Exactly solvable pieces for the spin-3/2 Heisenberg model on the maple-leaf lattice with the short diagonals of its hexagons, J = (1, 1, 1, 1)

Spins 3/2 sit on the infinite maple-leaf lattice with the short diagonals of its hexagons. Its 2D cell has six sites (A1 to A6), and A2(0,1) is A2 shifted by (0,1) cells. Each cell's 21 bonds form four symmetry classes:
class 1, J₁ = 1: A1–A2(0,1), A1–A5(−1,0), A2–A5(−1,−1), A3–A4(0,1), A3–A6(1,1), A4–A6(1,0) (making triangles)
class 2, J₂ = 1: A1–A4(−1,0), A2–A3(0,−1), A5–A6(1,1) (making dimers)
class 3, J₃ = 1: A1–A3, A1–A6, A2–A4, A2–A6, A3–A5, A4–A5 (making hexagons)
class 4, J₄ = 1: A1–A2, A1–A5, A2–A5, A3–A4, A3–A6, A4–A6 (short diagonals, making triangles)
H = Σ J Sᵢ·Sⱼ counts each bond once, with ħ = 1. Bound the ground-state energy per site, e.

Decimal bounds are rounded outwards (lower ones down, upper ones up). Gaps and percentages come from the printed numbers.

Let cₖ be the mean of ⟨S·S⟩ over class k. The classes have 1, 1/2, 1 and 1 bonds per site, so e = c₁ + (1/2)c₂ + c₃ + c₄. An operator inequality on a small piece, averaged over its symmetry copies, constrains c₁, c₂, c₃ and c₄ in any state. Minimizing e under such constraints gives a lower bound. A piece's sites are numbered as listed, and a sum of spins shares its letter with its quantum number.

Single bonds allow −15/4 ≤ c₁, c₂, c₃, c₄ ≤ 9/4, so e ≥ −105/8, with the optimum c = (−15/4, −15/4, −15/4, −15/4).

Stars.
(a) On the seven-arm star {A1, A2, A3, A5, A6, A2(0,1), A4(−1,0), A5(−1,0)}, K = S₂+…+S₈ and T = S₁+K give S₁·K = (1/2)T(T+1) − (1/2)K(K+1) − 15/8, with minimum −69/4 at (K, T) = (21/2, 9) (next −63/4 at (19/2, 8), then −57/4 at (17/2, 7)). Its bonds 1–6, 1–8 (class 1), 1–7 (class 2), 1–3, 1–5 (class 3) and 1–2, 1–4 (class 4) give 2c₁ + c₂ + 2c₃ + 2c₄ ≥ −69/4, which the last optimum's −105/4 violates.
By (a), e = (1/2)(2c₁ + c₂ + 2c₃ + 2c₄) ≥ −69/8, now at c = (−3, −9/4, −9/4, −9/4).

Simplices.
(b) On the triangle {A1, A2(0,1), A5(−1,0)}, T = S₁+S₂+S₃ gives S₁·S₂ + S₁·S₃ + S₂·S₃ = (1/2)T(T+1) − 45/8, with minimum −21/4 at T = 1/2 (next −15/4 at 3/2, then −5/4 at 5/2). Its three bonds of class 1 give 3c₁ ≥ −21/4, which the last optimum's −9 violates.
(c) The triangle {A1, A3, A2(0,1)} has the levels of (b). Its bonds 1–3 (class 1), 2–3 (class 2) and 1–2 (class 3) give c₁ + c₂ + c₃ ≥ −21/4, which the last optimum's −15/2 violates.
(d) The triangle {A1, A2, A6} has the levels of (b). Its bonds 1–3, 2–3 (class 3) and 1–2 (class 4) give 2c₃ + c₄ ≥ −21/4, which the last optimum's −27/4 violates.
(e) The triangle {A1, A2, A5} has the levels of (b). Its three bonds of class 4 give 3c₄ ≥ −21/4, which the last optimum's −27/4 violates.
By (b), (c), (d) and (e), e = (1/6)(3c₁) + (1/2)(c₁ + c₂ + c₃) + (1/4)(2c₃ + c₄) + (1/4)(3c₄) ≥ −7/8 − 21/8 − 21/16 − 21/16 = −49/8, now at c = (−7/4, −7/4, −7/4, −7/4).

Complete multipartite pieces.
(f) On the square pyramid {A1, A2, A3, A5, A6}, K = S₂+S₃, L = S₄+S₅ and T = S₁+K+L give S₁·K + S₁·L + K·L = (1/2)T(T+1) − (1/2)L(L+1) − (1/2)K(K+1) − 15/8, with minimum −27/2 at (K, L, T) = (3, 3, 1/2) (next −12 at (3, 3, 3/2)). Its bonds 1–3, 1–5, 2–5, 3–4 (class 3) and 1–2, 1–4, 2–4, 3–5 (class 4) give 4c₃ + 4c₄ ≥ −27/2, which the last optimum's −14 violates.
By (b), (c), (e) and (f), e = (1/6)(3c₁) + (1/2)(c₁ + c₂ + c₃) + (1/6)(3c₄) + (1/8)(4c₃ + 4c₄) ≥ −7/8 − 21/8 − 7/8 − 27/16 = −97/16, now at c = (−7/4, −15/8, −13/8, −7/4).

Pieces with weighted inner bonds.
(g) On the bow tie {A1, A6, A4(−1,0), A2(0,1), A5(−1,0)}, K = S₂+S₃, L = S₄+S₅, M = K+L and T = S₁+M give 4S₁·M + 3S₄·S₅ + 3S₂·S₃ = 2T(T+1) − 2M(M+1) + (3/2)L(L+1) + (3/2)K(K+1) − 30, with minimum −69/2 at (K, L, M, T) = (1, 1, 2, 1/2), (1, 2, 3, 3/2) and (2, 2, 4, 5/2) (next −63/2), up to swapping like groups of sites. Its bonds 1–4, 1–5, 2–3, 4–5 (class 1), 1–3 (class 2) and 1–2 (class 3), counted with their weights, give 14c₁ + 4c₂ + 4c₃ ≥ −69/2, which the last optimum's −77/2 violates.
(h) The bow tie {A1, A2, A5, A4(−1,0), A5(−1,0)} has the levels of (g). Its bonds 1–5 (class 1), 1–4 (class 2), 4–5 (class 3) and 1–2, 1–3, 2–3 (class 4), counted with their weights, give 4c₁ + 4c₂ + 3c₃ + 11c₄ ≥ −69/2, which the last optimum's −309/8 violates.
(i) The bow tie {A1, A3, A2(0,1), A4(−1,0), A5(−1,0)} has the levels of (g). Its bonds 1–3, 1–5 (class 1), 1–4, 2–3 (class 2) and 1–2, 4–5 (class 3), counted with their weights, give 8c₁ + 7c₂ + 7c₃ ≥ −69/2, which the last optimum's −77/2 violates.
(j) On the three-triangle windmill {A1, A2, A6, A3, A5, A2(0,1), A5(−1,0)}, K = S₂+S₃, L = S₄+S₅, M = S₆+S₇, N = K+L+M and T = S₁+N give 4S₁·N + 3S₆·S₇ + 3S₄·S₅ + 3S₂·S₃ = 2T(T+1) − 2N(N+1) + (3/2)M(M+1) + (3/2)L(L+1) + (3/2)K(K+1) − 165/4, with minimum −195/4 at (K, L, M, N, T) = (1, 1, 1, 3, 3/2), (1, 1, 2, 4, 5/2), (1, 2, 2, 5, 7/2) and (2, 2, 2, 6, 9/2) (next −183/4), up to swapping like groups of sites. Its bonds 1–6, 1–7, 6–7 (class 1), 1–3, 1–4, 2–3, 4–5 (class 3) and 1–2, 1–5 (class 4), counted with their weights, give 11c₁ + 14c₃ + 8c₄ ≥ −195/4, which the last optimum's −56 violates.
By (g), (h), (i) and (j), e = (17/7128)(14c₁ + 4c₂ + 4c₃) + (5/81)(4c₁ + 4c₂ + 3c₃ + 11c₄) + (31/891)(8c₁ + 7c₂ + 7c₃) + (13/324)(11c₁ + 14c₃ + 8c₄) ≥ −391/4752 − 115/54 − 713/594 − 845/432 = −12755/2376, now at c = (−69/44, −2105/1188, −1621/1188, −1841/1188).

Trial states give upper bounds.
Point the spins in a plane, with A1 at 0°, A2 at 60°, A3 at 300°, A4 at 0°, A5 at 195°, A6 at 165°, and turn them by 135° and 120° per cell along the two axes. Then c₁ = (3/4)cos 60° + (3/4)cos 120° + (3/4)cos 180°, c₂ = (3/4)cos 120° + (3/2)cos 135°, c₃ = (3/4)cos 60° + (3/4)cos 105° + (3/4)cos 165° and c₄ = (3/4)cos 60° + (3/4)cos 135° + (3/4)cos 165°, so e ≤ −2.8911.
Put A5 and A6 down and A1, A2, A3 and A4 up, reversing with each step along the second axis. Then 4 of 6, 2 of 3, 4 of 6 and 4 of 6 bonds are antiparallel, so c = (−3/4, −3/4, −3/4, −3/4) and e ≤ −21/8 = −2.625.
On each antiparallel bond, with i up and j down, now apply exp(−2iθ SˣᵢSʸⱼ), and write s = sin θ, u = cos θ. These gates commute, and a partner of spin S shortens a site's mean spin by u^(2S). Summing 2S over a site's partners gives m = 12 (A1, A2, A3, A4) and 18 (A5, A6). With g = uᵐ⁻¹, a gated bond's ⟨S·S⟩ is multiplied by gᵢgⱼ + s(gᵢ + gⱼ), and any other's by u^(2S) for each partner that its ends don't share:
  c₁ = (3/4)u¹⁸ − (3/4)u²² − (3/4)u²⁸ − (9/4)su¹¹ − (3/4)su¹⁷
  c₂ = (3/4)u¹² − (3/4)u²² − (3/4)u³⁴ − (3/2)su¹¹ − (3/2)su¹⁷
  c₃ = (3/4)u⁶ − (3/2)u²⁸ − (3/2)su¹¹ − (3/2)su¹⁷
  c₄ = (3/4)u¹² − (3/2)u²⁸ − (3/2)su¹¹ − (3/2)su¹⁷
At s = 0.09, c ≈ (−0.91467, −0.87977, −0.86173, −0.87937) and e ≤ −3.0956.
Or isolate the octahedron {A1, A4, A2, A3, A5, A6}, repeated in every cell. Rotation-averaged ground states make all other bonds vanish. On {A1, A4, A2, A3, A5, A6}, K = S₁+S₂, L = S₃+S₄, M = S₅+S₆ and T = K+L+M give K·L + K·M + L·M = (1/2)T(T+1) − (1/2)M(M+1) − (1/2)L(L+1) − (1/2)K(K+1), with minimum −18 at (K, L, M, T) = (3, 3, 3, 0). So e ≤ (−18)/6 = −3.

Each row keeps the pieces above it, except in the last column. Gaps run from the exact fractions above to the −3.0956 of the gated state, relative to its magnitude.
pieces added | inequalities kept for these pieces (the strongest for each left side) | e ≥ | gap | e ≥ from these and single bonds
single bonds | 8 | −13.1250 | 324% | −13.1250
stars | 36 | −8.6250 | 179% | −8.6250
simplices | 4 | −6.1250 | 98% | −6.1250
complete multipartite pieces | 5 | −6.0625 | 96% | −9.0000
pieces with weighted inner bonds | 840 | −5.3683 | 73% | −5.3683
The last column also rests on:
  for complete multipartite pieces, e = c₁ + (1/2)c₂ + (1/4)(4c₃ + 4c₄) ≥ −15/4 − 15/8 − 27/8 = −9
Of the inequalities kept in all rows together, 875 aren't printed above, as no bound in the table needs them.

So −5.3683 ≤ e ≤ −3.0956. The gated state leaves slack 14.7286 in (g), 15.0640 in (h), 14.9921 in (i) and 19.5895 in (j). Multiplied by 17/7128, 5/81, 31/891 and 13/324, that is 1.5%, 40.9%, 23.0% and 34.6% of the gap of 2.2727. With e ≤ −3.0956, the inequalities above force −1.750 ≤ c₁ ≤ 2.155; c₃ ≥ −3.433; −1.750 ≤ c₄ ≤ 1.633.